A lower bound worked in full for tetrafluoroethylene (C₂F₄), (4e, 3o)

The model geometry is planar D2h, with these bond lengths in Å: C1–F1, C1–F2, C2–F3, C2–F4 1.32; C1–C2 1.33. Angle: F1–C1–C2 124°. H is the Coulomb Hamiltonian of 4 electrons in the 3 natural orbitals of a ¹Ag CASSCF/cc-pVDZ solution, with 22 inner orbitals (6 ag, 1 b₁g, 4 b₃g, 1 au, 5 b₁u, 4 b₂u, 1 b₃u) kept full.

Orbitals (D2h labels; main atomic weights):
1 (b₂g): π(C–F); F 2p 90%, C 2p 10%
2 (b₃u): mixed π; C 2p 93%
3 (b₂g): π*(C1–C2); C 2p 89%, F 2p 10%

With E_pq = Σ_σ a†_pσ a_qσ, and leaving out the constant energy of the nuclei and inner orbitals, H = Σ h_pq E_pq + ½ Σ (pq|rs)(E_pq E_rs − δ_qr E_ps). The integrals below, rounded to whole millihartrees (mEh), define this finite model, whose lower bounds say nothing about the continuum. Those not related to them by permutation symmetry are zero.
h₁₁ = −1705, h₂₂ = −1511, h₃₃ = −1199, h₁₃ = −72
(11|11) = 355, (22|22) = 487, (33|33) = 522, (11|22) = 303, (11|33) = 318, (22|33) = 492
(12|12) = 16, (13|13) = 27, (23|23) = 150
(11|13) = −17, (12|23) = 23, (13|22) = 54, (13|33) = 59

Enclose its lowest singlet energy E by a trial state and a certificate short enough to check.

Energy bounds are rounded outwards (lower ones down, upper ones up), and floors on eigenvalues are rounded down. Gaps come from the printed energies.

The determinant Φ with occupations |220⟩ has E₀ = 2h₁₁ + 2h₂₂ + (11|11) + (22|22) + 4(11|22) − 2(12|12) = −4410. These orthogonal functions have its spin:
E₃₂²Φ/2, with coupling to Φ (23|23) = 150, lies −2h₂₂ + 2h₃₃ − (22|22) + (33|33) − 4(11|22) + 4(11|33) + 2(12|12) − 2(13|13) = 697 above it
On Φ and these, H − E₀ has the lower triangle [0; 150, 697]. The coefficients 1, −0.21 give E ≤ −4410 − 32.2623/1.0441 ≤ −4440.89. Full CI, which is numerically exact, gives E ≤ −4441.228, so the correlation energy E₀ − E is 31.228 mEh.

On 4 electrons, H is a sum over pairs of K = (h + h′)/3 + v, where h and h′ act on the pair's two electrons and v is their repulsion. A singlet has on average 3 singlet and 3 triplet pairs. Each costs at least K's lowest eigenvalue for its spin (the D condition). The normalized pair 11 has 2×(−1705)/3 + 355 = −781.7, and 12 has (−1705 − 1511)/3 + 303 ± 16. Here are K's blocks, as rounded lower triangles, each with a floor on its eigenvalues that was proved by exact elimination.
Singlet 11, 13, 22, 33: [−781.7; −58.0, −623.0; 16.0, 32.5, −520.3; 27.0, 49.5, 150.0, −277.3] ≥ −804.7
Singlet 12, 23: [−753.0; 53.0, −261.3] ≥ −758.7
Triplet 12, 23: [−785.0; −7.0, −561.3] ≥ −785.3
Triplet 13: −677.0
So E ≥ −3×804.7 − 3×785.3 = −4770.0, a gap of 1053% of the correlation energy.

Holes give the Q condition. The full shell has the Fock elements F₁₁ = −1705 + 355 + 2×303 − 16 + 2×318 − 27 = −151, F₂₂ = −1511 + 487 + 2×303 − 16 + 2×492 − 150 = 400, F₃₃ = −1199 + 522 + 2×318 − 27 + 2×492 − 150 = 766 and F₁₃ = 55, and the energy tr(h + F) = −3400. Its 2 holes have −F for h and the same repulsion, and form one singlet pair.
Singlet 11, 13, 22, 33: [657.00; −101.82, −270.00; 16.00, 32.53, −313.00; 27.00, 5.66, 150.00, −1010.00] ≥ −1041.23
Singlet 12, 23: [70.00; 22.00, −524.00] ≥ −524.82
So E ≥ −3400 − 1041.23 = −4441.23, which is exact but for rounding, since any state of one pair is allowed.